Three-index conditions on a few orbitals: triplet phenylcarbene (C₇H₆), (8e, 8o)

The model geometry, chosen for the triplet, is planar Cs, with these bond lengths in Å: C1–C2 1.35; C2–C3 1.43; C2–C7 1.44; C3–C4 1.37; C4–C5 1.39; C5–C6 1.39; C6–C7 1.37; C1–H1 1.07; C3–H2 1.08; C4–H3 1.08; C5–H4 1.08; C6–H5 1.08; C7–H6 1.08. Angles: C7–C2–C3 117°, C1–C2–C3 122°, C4–C3–C2 121°, C6–C7–C2 121°, H2–C3–C2 118°, H6–C7–C2 118°, H1–C1–C2 136°, H3–C4–C3 120°, H5–C6–C7 119°, H4–C5–C4 120°. Dihedral: H1–C1–C2–C3 180°. H is the Coulomb Hamiltonian of 8 electrons in the 8 natural orbitals of a ³A″ CASSCF/6-31G solution, with 20 inner orbitals (20 a′) kept full. This finite model is defined by its integrals in double precision, and its lower bounds say nothing about the continuum.

Orbitals (Cs labels; main atomic weights):
1 (a″): π(C–C); C5/C6 2p 33%, C4 2p 17%, C2 2p 16%
2 (a″): π(C3–C4, C6–C7); C6 2p 30%, C3 2p 27%, C7 2p 21%
3 (a″): π(C–C); C2 2p 32%, C5 2p 25%, C1 2p 17%
4 (a″): nonbonding π; C1 2p 58%, C3/C7 2p 26%
5 (a′): on C1; C1 2p 80%, C1 2s 14%
6 (a″): π*(C–C); C2 2p 28%, C5 2p 23%, C4 2p 21%
7 (a″): π*(C–C); C6 2p 33%, C3 2p 27%, C7 2p 16%
8 (a″): π*(C–C); C2 2p 17%, C4 2p 16%, C6 2p 16%

The determinant Φ with occupations |22211000⟩ and unpaired spins up lies at −268.3672 hartree. E is H's lowest triplet eigenvalue, in millihartree (mEh) from there, and −E will be called the correlation energy. On which orbitals must T1 and T2′ be imposed to mend the DQG lower bound?

Energy bounds are rounded outwards (lower ones down, upper ones up). The gaps and percentages that follow come from the printed numbers.

⟨H⟩ is linear in the one- and two-electron density matrices (the moments), so its minimum under conditions that every state obeys is a lower bound, here certified in interval arithmetic. The minimizing moments are called the optimum. With annihilators a, occupations n = a†a and their total N, ⟨B†B⟩ ≥ 0 for any linear combination B of monomials aa (D), a†a† (Q) or a†a (G). For aaa (T1) or a†aa (T2), the three-electron terms cancel in ⟨B†B + BB†⟩ ≥ 0. T2′ is ⟨B†B + CC†⟩ ≥ 0, where C is of type a†aa and B adds single annihilators to it. With S_z = S = 1, the sum rules are ⟨X(N↑ − 5)⟩ = ⟨X(N↓ − 3)⟩ = ⟨XS₊⟩ = 0 for X = 1 or a†a.

Full CI (1,176 ³A″ functions) gives a state Ψ with the leading weights |22211000⟩ 0.832, |22111100⟩ 0.038, |21211010⟩ 0.017, |20211020⟩ 0.017, |21111110⟩ 0.015, |22011200⟩ 0.012 and occupations 1.953, 1.889, 1.886, 1.001, 1.000, 0.114, 0.112, 0.044. Ψ proves E ≤ −96.281 and is numerically exact, so a lower bound's gap to that is its own slack. DQG gives E ≥ −109.76 in 5.3 s, a gap of 13.479 mEh, or 14% of the correlation energy.

Restricted to k orbitals, T1 and T2′ are matrices with one row for each operator, or C(2k,3) + 2k C(2k,2) + 2k rows. The DQG optimum, with (uncertified) occupations 1.945, 1.874, 1.881, 1.002, 1.000, 0.120, 0.125, 0.053, violates them by over 10⁻⁵ on 8 of the 28 pairs, 36 of the 56 triples and 68 of the 70 quadruples of orbitals. An eigenvalue is the least value of a condition's mean square over B with coefficients of norm 1. Each line below adds the conditions on one of the most violated sets to DQG, or on all sets of a size at once, as separate matrices.
orbitals | rows | lowest eigenvalue | E ≥ | DQG gap closed
{1,8} | 32 | −0.0039 | −109.72 | 0.3%
{1,5} | 32 | −0.00053 | −109.76 | 0%
{1,4,8} | 116 | −0.0053 | −109.69 | 0.5%
{1,6,8} | 116 | −0.0048 | −109.70 | 0.4%
{1,3,8} | 116 | −0.0044 | −109.71 | 0.4%
{2,4,6,8} | 288 | −0.0099 | −109.59 | 1.3%
{2,4,6,7} | 288 | −0.0097 | −109.55 | 1.6%
{2,3,4,7} | 288 | −0.0094 | −109.55 | 1.6%
{2,3,6,7} | 288 | −0.0093 | −109.60 | 1.2%
all pairs | 896 | – | −109.72 | 0.3%
all triples | 6496 | – | −109.65 | 0.8%

Now grow the best of those quadruples, 2 [π(C3–C4, C6–C7)], 4 [nonbonding π] and 6, 7 [π*(C–C)], by adding each time the orbital that exposes the lowest eigenvalue. The DQG optimum violates T1 on the set. Take B₁ = a₇↑a₄↓a₂↑, B₂ = a₇↑a₆↑a₂↓, B₃ = a₇↓a₆↑a₂↑ and B₄ = a₆↑a₄↓a₄↑ (braces are anticommutators).
rounded mean of | Ψ | DQG
{B₁†, B₁} = n₂↑n₄↓n₇↑ + (1−n₂↑)(1−n₄↓)(1−n₇↑) = 1 − n₂↑ − n₄↓ − n₇↑ + n₂↑n₄↓ + n₂↑n₇↑ + n₄↓n₇↑ | 0.02732 | 0.02812
{B₂†, B₂} = n₂↓n₆↑n₇↑ + (1−n₂↓)(1−n₆↑)(1−n₇↑) | 0.01888 | 0.02403
{B₃†, B₃} = n₂↑n₆↑n₇↓ + (1−n₂↑)(1−n₆↑)(1−n₇↓) | 0.01165 | 0.00844
{B₄†, B₄} = n₄↑n₄↓n₆↑ + (1−n₄↑)(1−n₄↓)(1−n₆↑) | 0.00716 | 0.00748
{B₁†, B₂} = [n₇↑ + (1−n₇↑)]a†₂↑a†₄↓a₆↑a₂↓ = a†₂↑a†₄↓a₆↑a₂↓ | −0.00972 | −0.01169
{B₁†, B₃} = [n₂↑ + (1−n₂↑)]a†₄↓a†₇↑a₇↓a₆↑ = a†₄↓a†₇↑a₇↓a₆↑ | 0.00029 | 0.00435
{B₁†, B₄} = [n₄↓ + (1−n₄↓)]a†₂↑a†₇↑a₆↑a₄↑ = a†₂↑a†₇↑a₆↑a₄↑ | −0.00099 | −0.00535
{B₂†, B₃} = [n₆↑ + (1−n₆↑)]a†₂↓a†₇↑a₇↓a₂↑ = a†₂↓a†₇↑a₇↓a₂↑ | 0.00621 | 0.00692
{B₂†, B₄} = −[n₆↑ + (1−n₆↑)]a†₂↓a†₇↑a₄↓a₄↑ = −a†₂↓a†₇↑a₄↓a₄↑ | 0.00004 | −0.00178
{B₃†, B₄} = −[n₆↑ + (1−n₆↑)]a†₂↑a†₇↓a₄↓a₄↑ = −a†₂↑a†₇↓a₄↓a₄↑ | 0.00187 | 0.00249
For B = 2B₁ + 2B₂ − 3B₃ + 3B₄, the last column gives ⟨B†B + BB†⟩ = 4×0.02812 + 4×0.02403 + 9×0.00844 + 9×0.00748 − 8×0.01169 − 12×0.00435 − 12×0.00535 − 12×0.00692 − 12×0.00178 − 18×0.00249 = −0.00726, against 0.15327 in Ψ. With 288 rows on {2,4,6,7} (5.4 s), E ≥ −109.55: 1.6% of the DQG gap is closed.

Adding orbital 1, 3, 5 or 8 would expose an eigenvalue of −0.011, −0.013, −0.00047 or −0.011, so 3 [π(C–C)] is next. The previous optimum violates T2′ on the enlarged set. Take B₁ = a†₂↓a₇↑a₄↑, B₂ = a†₂↓a₇↑a₂↑, B₃ = a†₂↓a₆↑a₄↑ and B₄ = a†₃↓a₇↑a₄↑.
rounded mean of | Ψ | optimum
{B₁†, B₁} = (1−n₂↓)n₄↑n₇↑ + n₂↓(1−n₄↑)(1−n₇↑) = n₂↓ − n₂↓n₄↑ − n₂↓n₇↑ + n₄↑n₇↑ | 0.06072 | 0.05545
{B₂†, B₂} = n₂↑(1−n₂↓)n₇↑ + (1−n₂↑)n₂↓(1−n₇↑) | 0.03460 | 0.03559
{B₃†, B₃} = (1−n₂↓)n₄↑n₆↑ + n₂↓(1−n₄↑)(1−n₆↑) | 0.01202 | 0.00793
{B₄†, B₄} = (1−n₃↓)n₄↑n₇↑ + n₃↓(1−n₄↑)(1−n₇↑) | 0.01056 | 0.00580
{B₁†, B₂} = [(1−n₂↓)n₇↑ − n₂↓(1−n₇↑)]a†₄↑a₂↑ = −(n₂↓ − n₇↑)a†₄↑a₂↑ | 0.00178 | 0.00209
{B₁†, B₃} = [(1−n₂↓)n₄↑ − n₂↓(1−n₄↑)]a†₇↑a₆↑ = −(n₂↓ − n₄↑)a†₇↑a₆↑ | 0.01291 | 0.01239
{B₁†, B₄} = −[n₄↑n₇↑ − (1−n₄↑)(1−n₇↑)]a†₃↓a₂↓ = (1 − n₄↑ − n₇↑)a†₃↓a₂↓ | 0.00405 | 0.00451
{B₂†, B₃} = [(1−n₂↓) + n₂↓]a†₂↑a†₇↑a₆↑a₄↑ = a†₂↑a†₇↑a₆↑a₄↑ | −0.00099 | −0.00431
{B₂†, B₄} = [n₇↑ + (1−n₇↑)]a†₂↑a†₃↓a₄↑a₂↓ = a†₂↑a†₃↓a₄↑a₂↓ | 0.00047 | −0.00367
{B₃†, B₄} = −[n₄↑ + (1−n₄↑)]a†₃↓a†₆↑a₇↑a₂↓ = −a†₃↓a†₆↑a₇↑a₂↓ | −0.00056 | −0.00337
For B = 3B₁ − 2B₂ − 9B₃ − 9B₄, the last column gives ⟨B†B + BB†⟩ = 9×0.05545 + 4×0.03559 + 81×0.00793 + 81×0.00580 − 12×0.00209 − 54×0.01239 − 54×0.00451 − 36×0.00431 − 36×0.00367 − 162×0.00337 = −0.01736, against 1.46722 in Ψ. With 580 rows on {2,3,4,6,7} (4.9 s), E ≥ −108.43: 9.9% of the DQG gap is closed.

Adding orbital 1, 5 or 8 would expose an eigenvalue of −0.015, −0.00059 or −0.014, so 1 [π(C–C)] is next. The previous optimum violates T1 on the enlarged set. Take B₁ = a₃↓a₂↓a₁↓, B₂ = a₇↓a₄↓a₁↓ and B₃ = a₇↓a₆↓a₁↓.
rounded mean of | Ψ | optimum
{B₁†, B₁} = n₁↓n₂↓n₃↓ + (1−n₁↓)(1−n₂↓)(1−n₃↓) = 1 − n₁↓ − n₂↓ − n₃↓ + n₁↓n₂↓ + n₁↓n₃↓ + n₂↓n₃↓ | 0.8513 | 0.8657
{B₂†, B₂} = n₁↓n₄↓n₇↓ + (1−n₁↓)(1−n₄↓)(1−n₇↓) | 0.0144 | 0.0115
{B₃†, B₃} = n₁↓n₆↓n₇↓ + (1−n₁↓)(1−n₆↓)(1−n₇↓) | 0.0166 | 0.0059
{B₁†, B₂} = [n₁↓ + (1−n₁↓)]a†₂↓a†₃↓a₇↓a₄↓ = a†₂↓a†₃↓a₇↓a₄↓ | 0.0382 | 0.0487
{B₁†, B₃} = [n₁↓ + (1−n₁↓)]a†₂↓a†₃↓a₇↓a₆↓ = a†₂↓a†₃↓a₇↓a₆↓ | 0.0545 | 0.0644
{B₂†, B₃} = [n₁↓n₇↓ − (1−n₁↓)(1−n₇↓)]a†₄↓a₆↓ = −(1 − n₁↓ − n₇↓)a†₄↓a₆↓ | 0.0002 | −0.0008
For B = B₁ − 4B₂ − 8B₃, the last column gives ⟨B†B + BB†⟩ = 0.8657 + 16×0.0115 + 64×0.0059 − 8×0.0487 − 16×0.0644 − 64×0.0008 = −0.0439, against 0.9793 in Ψ.
The previous optimum violates T2′ on the enlarged set. Take B₁ = a†₁↑a₆↓a₂↓, B₂ = a†₄↑a₆↓a₂↓ and B₃ = a†₂↑a₆↓a₁↓.
rounded mean of | Ψ | optimum
{B₁†, B₁} = (1−n₁↑)n₂↓n₆↓ + n₁↑(1−n₂↓)(1−n₆↓) = n₁↑ − n₁↑n₂↓ − n₁↑n₆↓ + n₂↓n₆↓ | 0.0452 | 0.0478
{B₂†, B₂} = n₂↓(1−n₄↑)n₆↓ + (1−n₂↓)n₄↑(1−n₆↓) | 0.0383 | 0.0379
{B₃†, B₃} = n₁↓(1−n₂↑)n₆↓ + (1−n₁↓)n₂↑(1−n₆↓) | 0.0158 | 0.0031
{B₁†, B₂} = −[n₂↓n₆↓ − (1−n₂↓)(1−n₆↓)]a†₄↑a₁↑ = (1 − n₂↓ − n₆↓)a†₄↑a₁↑ | 0.0062 | 0.0095
{B₁†, B₃} = −[n₆↓ + (1−n₆↓)]a†₂↑a†₂↓a₁↓a₁↑ = −a†₂↑a†₂↓a₁↓a₁↑ | −0.0086 | −0.0112
{B₂†, B₃} = [n₆↓ + (1−n₆↓)]a†₂↑a†₂↓a₄↑a₁↓ = a†₂↑a†₂↓a₄↑a₁↓ | 0.0048 | 0.0069
For B = B₁ − B₂ + 3B₃, the last column gives ⟨B†B + BB†⟩ = 0.0478 + 0.0379 + 9×0.0031 − 2×0.0095 − 6×0.0112 − 6×0.0069 = −0.0140, against 0.1329 in Ψ. With 1,024 rows on {1,2,3,4,6,7} (8.8 s), E ≥ −105.74: 30% of the DQG gap is closed.

Adding orbital 5 or 8 would expose an eigenvalue of −0.0017 or −0.017, so 8 [π*(C–C)] is next. The previous optimum violates T1 on the enlarged set. Take B₁ = a₆↑a₃↓a₂↓, B₂ = a₈↓a₂↓a₁↑ and B₃ = a₈↑a₂↓a₁↓.
rounded mean of | Ψ | optimum
{B₁†, B₁} = n₂↓n₃↓n₆↑ + (1−n₂↓)(1−n₃↓)(1−n₆↑) = 1 − n₂↓ − n₃↓ − n₆↑ + n₂↓n₃↓ + n₂↓n₆↑ + n₃↓n₆↑ | 0.0240 | 0.0289
{B₂†, B₂} = n₁↑n₂↓n₈↓ + (1−n₁↑)(1−n₂↓)(1−n₈↓) | 0.0101 | 0.0092
{B₃†, B₃} = n₁↓n₂↓n₈↑ + (1−n₁↓)(1−n₂↓)(1−n₈↑) | 0.0070 | 0.0023
{B₁†, B₂} = −[n₂↓ + (1−n₂↓)]a†₃↓a†₆↑a₈↓a₁↑ = −a†₃↓a†₆↑a₈↓a₁↑ | −0.0009 | −0.0005
{B₁†, B₃} = −[n₂↓ + (1−n₂↓)]a†₃↓a†₆↑a₈↑a₁↓ = −a†₃↓a†₆↑a₈↑a₁↓ | −0.0041 | −0.0066
{B₂†, B₃} = [n₂↓ + (1−n₂↓)]a†₁↑a†₈↓a₈↑a₁↓ = a†₁↑a†₈↓a₈↑a₁↓ | 0.0042 | 0.0047
For B = B₁ − B₂ + 3B₃, the last column gives ⟨B†B + BB†⟩ = 0.0289 + 0.0092 + 9×0.0023 + 2×0.0005 − 6×0.0066 − 6×0.0047 = −0.0080, against 0.0491 in Ψ.
The previous optimum violates T2′ on the enlarged set. Take B₁ = a†₈↑a₃↓a₂↓, B₂ = a†₆↑a₈↓a₇↓, B₃ = a†₈↑a₇↓a₄↓ and B₄ = a†₈↑a₇↓a₆↓, with {B₁†, B₂} = 0.
rounded mean of | Ψ | optimum
{B₁†, B₁} = n₂↓n₃↓(1−n₈↑) + (1−n₂↓)(1−n₃↓)n₈↑ = n₈↑ + n₂↓n₃↓ − n₂↓n₈↑ − n₃↓n₈↑ | 0.8609 | 0.8751
{B₂†, B₂} = (1−n₆↑)n₇↓n₈↓ + n₆↑(1−n₇↓)(1−n₈↓) | 0.0552 | 0.0538
{B₃†, B₃} = n₄↓n₇↓(1−n₈↑) + (1−n₄↓)(1−n₇↓)n₈↑ | 0.0139 | 0.0085
{B₄†, B₄} = n₆↓n₇↓(1−n₈↑) + (1−n₆↓)(1−n₇↓)n₈↑ | 0.0161 | 0.0079
{B₁†, B₃} = [(1−n₈↑) + n₈↑]a†₂↓a†₃↓a₇↓a₄↓ = a†₂↓a†₃↓a₇↓a₄↓ | 0.0382 | 0.0416
{B₁†, B₄} = [(1−n₈↑) + n₈↑]a†₂↓a†₃↓a₇↓a₆↓ = a†₂↓a†₃↓a₇↓a₆↓ | 0.0545 | 0.0610
{B₂†, B₃} = −[n₇↓ + (1−n₇↓)]a†₈↑a†₈↓a₆↑a₄↓ = −a†₈↑a†₈↓a₆↑a₄↓ | 0.0021 | 0.0054
{B₂†, B₄} = [n₇↓ + (1−n₇↓)]a†₈↑a†₈↓a₆↓a₆↑ = a†₈↑a†₈↓a₆↓a₆↑ | 0.0057 | 0.0103
{B₃†, B₄} = [n₇↓(1−n₈↑) − (1−n₇↓)n₈↑]a†₄↓a₆↓ = (n₇↓ − n₈↑)a†₄↓a₆↓ | 0.0000 | −0.0007
For B = B₁ + 2B₂ − 5B₃ − 8B₄, the last column gives ⟨B†B + BB†⟩ = 0.8751 + 4×0.0538 + 25×0.0085 + 64×0.0079 − 10×0.0416 − 16×0.0610 − 20×0.0054 − 32×0.0103 − 80×0.0007 = −0.0772, against 0.9812 in Ψ. With 1,652 rows on {1,2,3,4,6,7,8} (30 s), E ≥ −97.105: 94% of the DQG gap is closed.

Orbital 5 [on C1] comes last. With 2,496 rows on {1,2,3,4,5,6,7,8} (45 s), E ≥ −96.854: 96% of the DQG gap is closed, and 0.573 mEh (0.60% of the correlation energy) is left.

So 7 of the 8 orbitals, with 66% of the rows, bring 98% of what all 8 gain.